Free energy of a mixed-spin Heisenberg cluster of six sites

Quantum spins a, b, c, d, f of size 1/2 and e of size 2 have H = ΣJ S·S′ = a·e + b·d + b·e + c·d + c·e + d·e + e·f. With ħ and Boltzmann's constant 1, bound F = −T ln Z at T = 2.

Bounds are rounded outwards (lower ones down, upper ones up), and the gaps between them come from the printed numbers.

There are 2⁵ × 5 = 160 states. With X = S(S + 1) = 3/4 and 6, the means mₙ of Hⁿ over them are m₁ = 0, m₂ = ΣJ²XX′/3 = (5×(3/4)×6 + 2×(3/4)²)/3 = 63/8 and, with two triangles, bde and cde, m₃ = (2/3)ΣΠ(JX) − ΣJ³XX′/6 = (2/3)(2×27/8) − (189/8)/6 = 9/16. Exact integer traces give the next ones as 4881/32, 45/64, 511341/128, −290619/256.

Adding angular momenta, e·(a + f) ≥ −3, (b·d + b·e + d·e) ≥ −11/4 and c·(d + e) ≥ −7/4, so H ≥ −15/2. Parallel spins give the ceiling 11/2.

Z/160 is the mean over the spectrum of φ(x) = exp(−(1/2)x), whose derivatives alternate in sign. A Gauss, Radau or Lobatto rule replaces the spectrum by a few weighted nodes with the same first K moments. It fixes none, one or both of those two ends as nodes, and the others are the roots of an orthogonal polynomial. By Hermite's remainder it overestimates Z if it has a node at −15/2, and otherwise underestimates it.
K = 2: Radau gives (7/57) φ(−15/2) + (50/57) φ(21/20) ≈ 5.222 + 0.519, so F ≥ −13.646.
   Radau gives (242/305) φ(−63/44) + (63/305) φ(11/2) ≈ 1.6234 + 0.0132, so F ≤ −11.135.
K = 3: Lobatto gives 0.05691 φ(−15/2) + 0.7949 φ(−87/178) + 0.1482 φ(11/2) ≈ 2.420 + 1.015 + 0.009, so F ≥ −12.624.
   Gauss, from the roots of 56x² − 4x − 441, gives 0.5064 φ((1 − 5√247)/28) + 0.4936 φ((1 + 5√247)/28) ≈ 2.024 + 0.119, so F ≤ −11.674.
K = 4: Radau, from the roots of 2739x² − 5021x − 16503, gives 0.02892 φ(−15/2) + 0.6140 φ(−1.704) + 0.3571 φ(3.537) ≈ 1.230 + 1.439 + 0.061, so F ≥ −12.159.
   Radau, from the roots of 7386x² + 20704x − 27765, gives 0.2996 φ(−3.794) + 0.6022 φ(0.9908) + 0.09821 φ(11/2) ≈ 1.997 + 0.367 + 0.006, so F ≤ −11.876.
K = 5: Lobatto, from the roots of 30989x² + 37763x − 140492, gives 0.01485 φ(−15/2) + 0.4054 φ(−2.824) + 0.4962 φ(1.605) + 0.08357 φ(11/2) ≈ 0.6314 + 1.6638 + 0.2224 + 0.0053, so F ≥ −12.002.
   Gauss, from the roots of x³ + 0.16161x² − 19.381x − 1.8352, gives 0.1951 φ(−4.437) + 0.5939 φ(−0.09466) + 0.2110 φ(4.370) ≈ 1.7937 + 0.6227 + 0.0237, so F ≤ −11.934.
K = 6: Radau, from the roots of x³ − 1.9219x² − 15.561x + 10.719, gives 0.009574 φ(−15/2) + 0.2967 φ(−3.464) + 0.5353 φ(0.6540) + 0.1584 φ(4.732) ≈ 0.407 + 1.677 + 0.386 + 0.015, so F ≥ −11.971.
   Radau, from the roots of x³ + 4.174x² − 8.132x − 16.92, gives 0.10875 φ(−5.117) + 0.46930 φ(−1.407) + 0.35045 φ(2.350) + 0.071497 φ(11/2) ≈ 1.405 + 0.948 + 0.108 + 0.005, so F ≤ −11.955.

Twenty traces took <0.01 s. Gaps are relative to −T ln 160 − F, which is 1.81 at the last row's midpoint.
K | F ≥ | F ≤ | gap
6 | −11.971 | −11.955 | 0.88%
7 | −11.9615 | −11.9588 | 0.15%
8 | −11.96040 | −11.95992 | 0.027%
9 | −11.960062 | −11.960008 | 0.0030%
10 | −11.9600434 | −11.9600356 | 0.00043%
11 | −11.96003759 | −11.96003692 | 3.7×10⁻⁵%
For the lower bound at K = 6, the bond-by-bond floor −9 gives −11.980, and the floor −6.51 from a certified diagonalization gives −11.966.

The susceptibility has χT = tr M²e^(−H/T)/Z, with M = ΣSᶻ. The same rules bound that trace, on the spectrum weighted by M², and it is divided by the opposite bound on Z. The mean of M² over all states is ΣX/3 = 13/4, that of M²H is (2/9)ΣJXX′ = 21/4, and higher powers of H give 961/32, 6735/64, 80455/128, 695979/256. With K = 12:
T | F ≥ | F ≤ | χT ≥ | χT ≤
8 | −41.090 | −41.089 | 2.634 | 2.635
4 | −21.260 | −21.259 | 2.114 | 2.115
2 | −11.961 | −11.960 | 1.372 | 1.373
1 | −8.160 | −8.159 | 0.687 | 0.689
1/2 | −6.99 | −6.97 | 0.33 | 0.37